Free energy of the four-state Potts model with couplings of both signs on the square-centred square–octagon lattice with two types of bond

The infinite square-centred square–octagon lattice has sites A to E in each cell (x,y). With a bare letter meaning cell 0, the bonds of type 1 are the translates of A–B, A–C, A–D, B–C, B–E, C–D, C–E and D–E; those of type 2 are the translates of A–E(0,−1) and B–D(−1,0). Each site has one of the colours a, b, c, d, and δᵢⱼ is 1 for equal colours and 0 otherwise. The Boltzmann weight has a factor (1/3)^δᵢⱼ for each bond of type 1 and 4^δᵢⱼ for each bond of type 2. Z sums these weights on a box of N sites with free boundaries. Bound p = lim (ln Z)/N, which is −βf per site.

Bounds are rounded outwards (lower ones down, upper ones up). Gaps and percentages come from the printed numbers.

The best product state found is uniform. By Gibbs–Bogoliubov, p is at least any state's entropy plus its mean log weight, here ln 4 + (2/5) ln(1/3) + (1/10) ln 4, so p ≥ 1.0854.

Order the sites by y, then x, then letter, and write the weight as a product of one factor W per site, which depends on that site and on a few earlier ones, its shield. Summing over the last site turns its W into a number R(shield), and so on backwards, so each site multiplies Z by between min R and max R. Moving a positive factor from some sites in one W to their translates in another leaves p unchanged, and can make R more even. Each site is numbered 0, and its shield 1, 2, … is the first k of its list, but always includes those before the semicolon, with which it interacts.
A: E(0,−1); D(−1,0), E(1,−1), E(−1,0), E(2,−1), E(3,−1)
B: A, D(−1,0); E(1,−1), E(−1,0), E(2,−1), E(−2,0)
C: B, A; E(1,−1), E(−1,0), E(2,−1), E(−2,0)
D: C, A; B, E(1,−1), E(2,−1), E(−1,0)
E: D, C, B; E(−1,0), E(−2,0), E(1,−1)
Shield states are listed up to permuting the colours.

With nothing moved, only the sites that interact with site 0 matter.
A: W = 4^δ₀₁, and R = 4 + 3 = 7 always.
B: W = (1/3)^δ₀₁ · 4^δ₀₂, so R(aa) = 4/3 + 3 = 13/3, R(ab) = 1/3 + 4 + 2 = 19/3.
C: W = (1/3)^(δ₀₁ + δ₀₂), so R(aa) = 1/9 + 3 = 28/9, R(ab) = 2×1/3 + 2 = 8/3.
D: W = (1/3)^(δ₀₁ + δ₀₂), so R(aa) = 1/9 + 3 = 28/9, R(ab) = 2×1/3 + 2 = 8/3.
E: W = (1/3)^(δ₀₁ + δ₀₂ + δ₀₃), so R(aaa) = 1/27 + 3 = 82/27, R(aab) = R(aba) = R(abb) = 1/9 + 1/3 + 2 = 22/9, R(abc) = 3×1/3 + 1 = 2.
Hence 7 × 13/3 × 8/3 × 8/3 × 2 ≤ e^(5p) ≤ 7 × 19/3 × 28/9 × 28/9 × 82/27, and 1.213 ≤ p ≤ 1.435.

At k = 1, move factors from 1,2 of C to 0,1 of B; 1,2 of D to 0,2 of C and 1,2 of E to 0,1 of D.
A: W = 4^δ₀₁, and R = 4 + 3 = 7 always.
B: W = (1/3)^δ₀₁ · 4^δ₀₂ · (7/6)^δ₀₁, so R(aa) = 14/9 + 3 = 41/9, R(ab) = 7/18 + 4 + 2 = 115/18.
C: W = (1/3)^(δ₀₁ + δ₀₂) · (6/7)^(−δ₀₂ + δ₁₂), so R(aa) = 1/9 + 3×6/7 = 169/63, R(ab) = 1/3 + 7/18 + 2 = 49/18.
D: W = (1/3)^(δ₀₁ + δ₀₂) · (6/7)^δ₁₂ · (5/4)^δ₀₁, so R(aa) = 5/42 + 3×6/7 = 113/42, R(ab) = 5/12 + 1/3 + 2 = 11/4.
E: W = (1/3)^(δ₀₁ + δ₀₂ + δ₀₃) · (4/5)^δ₁₂, so R(aaa) = 4/135 + 3×4/5 = 328/135, R(aab) = 4/45 + 4/15 + 2×4/5 = 88/45, R(aba) = R(abb) = 1/9 + 1/3 + 2 = 22/9, R(abc) = 3×1/3 + 1 = 2.
Hence 7 × 41/9 × 169/63 × 113/42 × 88/45 ≤ e^(5p) ≤ 7 × 115/18 × 49/18 × 11/4 × 22/9, and 1.221 ≤ p ≤ 1.342.

At k = 2, move factors from 1,2 of B to 0,2 of A; 1,2 of C to 0,1 of B; 1,2 of D to 0,2 of C and 1,2 of E to 0,1 of D.
A: W = 4^δ₀₁ · (5/7)^δ₀₂, so R(aa) = 20/7 + 3 = 41/7, R(ab) = 4 + 5/7 + 2 = 47/7.
B: W = (1/3)^δ₀₁ · 4^δ₀₂ · (7/5)^δ₁₂ · (7/6)^δ₀₁, so R(aa) = 98/45 + 3×7/5 = 287/45, R(ab) = 7/18 + 4 + 2 = 115/18.
C: W = (1/3)^(δ₀₁ + δ₀₂) · (6/7)^δ₁₂ · (8/7)^δ₀₂, so R(aa) = 16/147 + 3×6/7 = 394/147, R(ab) = 1/3 + 8/21 + 2 = 19/7.
D: W = (1/3)^(δ₀₁ + δ₀₂) · (7/8)^δ₁₂ · (5/4)^δ₀₁, so R(aa) = 35/288 + 3×7/8 = 791/288, R(ab) = 5/12 + 1/3 + 2 = 11/4.
E: W = (1/3)^(δ₀₁ + δ₀₂ + δ₀₃) · (4/5)^δ₁₂, so R(aaa) = 4/135 + 3×4/5 = 328/135, R(aab) = 4/45 + 4/15 + 2×4/5 = 88/45, R(aba) = R(abb) = 1/9 + 1/3 + 2 = 22/9, R(abc) = 3×1/3 + 1 = 2.
Hence 41/7 × 287/45 × 394/147 × 791/288 × 88/45 ≤ e^(5p) ≤ 47/7 × 115/18 × 19/7 × 11/4 × 22/9, and 1.257 ≤ p ≤ 1.333.

At k = 3, move factors from 1,2 of B to 0,2 of A; 1,2 of C to 0,1 of B; 2,3 of D to 1,0 of B; 1,2 of D to 0,2 of C; 1,3 of D to 0,1 of C; 2,3 of E to 0,1 of C; 1,2 of E to 0,1 of D and 1,3 of E to 0,3 of D.
A: W = 4^δ₀₁ · (19/27)^δ₀₂, so R(aaa) = R(aab) = 76/27 + 3 = 157/27, R(aba) = R(abb) = R(abc) = 4 + 19/27 + 2 = 181/27.
B: W = (1/3)^δ₀₁ · 4^δ₀₂ · (27/19)^δ₁₂ · (33/29)^δ₀₁ · (37/38)^δ₀₁, so R(aaa) = R(aab) = 2.099 + 3×1.421 = 6.362, R(aba) = R(abb) = R(abc) = 0.369 + 4.000 + 2 = 6.369.
C: W = (1/3)^(δ₀₁ + δ₀₂) · (29/33)^δ₁₂ · (15/13)^δ₀₂ · (41/42)^δ₀₁ · (23/20)^δ₀₁, so R(aaa) = R(aab) = 0.126 + 3×0.879 = 2.763, R(aba) = R(abb) = R(abc) = 0.374 + 0.385 + 2 = 2.759.
D: W = (1/3)^(δ₀₁ + δ₀₂) · (38/37)^δ₂₃ · (13/15)^δ₁₂ · (42/41)^δ₁₃ · (23/20)^(δ₀₁ + δ₀₃), so R(aaa) = 0.1340 + 3×0.9118 ≈ 2.869, R(aab) = 0.1107 + 0.9967 + 2×0.8667 ≈ 2.841, R(aba) = 0.4516 + 0.3415 + 2×1.0244 ≈ 2.842, R(abb) = 2×0.3937 + 2×1.0270 ≈ 2.841, R(abc) = 0.3833 + 0.3333 + 1.1500 + 1 ≈ 2.867.
E: W = (1/3)^(δ₀₁ + δ₀₂ + δ₀₃) · (20/23)^(δ₁₂ + δ₁₃ + δ₂₃), so R(aaa) = 0.0244 + 3×0.6575 ≈ 1.997, R(aab) = R(aba) = R(abb) = 0.0966 + 0.2899 + 2×0.8696 ≈ 2.126, R(abc) = 3×0.3333 + 1 ≈ 2.000.
Hence, rounding outwards, 157/27 × 6.362 × 2.758 × 2.840 × 1.996 ≤ e^(5p) ≤ 181/27 × 6.370 × 2.763 × 2.870 × 2.126, and 1.272 ≤ p ≤ 1.316.

Next, arbitrary moved factors are optimized for each side separately, the lower one by a local search. The upper bound is then the Markov entropy decomposition, which replaces the entropy per site by that of a site given its shield. Gaps are relative to Δ = p − 1.0855, the gain over uniformly random states, which is 0.217 at the midpoint of the best bounds.
k | shield states | p ≥ | p ≤ | gap/Δ | time
1 | 12 | 1.235 | 1.341 | 49% | 0.07 s
2 | 13 | 1.268 | 1.332 | 29% | 0.07 s
3 | 25 | 1.280 | 1.310 | 14% | 0.08 s
4 | 75 | 1.3010 | 1.3028 | 0.83% | 0.1 s
5 | 255 | 1.30186 | 1.30248 | 0.29% | 0.2 s
6 | 935 | 1.30217 | 1.30229 | 0.055% | 1 s

The Bethe approximation, 1.3184, lies 7.4% of Δ above the best upper bound. At k = 5, the upper bound is 1.435 with nothing moved, no better with one-site factors, 1.30447 with pairs, 1.30255 with triples and 1.30248 with four-site factors, as with all factors.

The local distribution that attains the k = 6 upper bound has, uncertified, ⟨δᵢⱼ⟩ = 0.117 on type 1 and ⟨δᵢⱼ⟩ = 0.572 on type 2, against 0.250 and 0.250 in the product state. With the weight 4^(δᵢⱼ) changed to w^(δᵢⱼ), the bounds on p are these.
w | product state ≥ | k = 5 ≥ | k = 5 ≤
5/3 | 0.997 | 1.140015 | 1.140034
5/2 | 1.038 | 1.20566 | 1.20581
3 | 1.056 | 1.24039 | 1.24067
4 | 1.085 | 1.30186 | 1.30248
5 | 1.107 | 1.3550 | 1.3561
6 | 1.126 | 1.4019 | 1.4034
10 | 1.218 | 1.5482 | 1.5512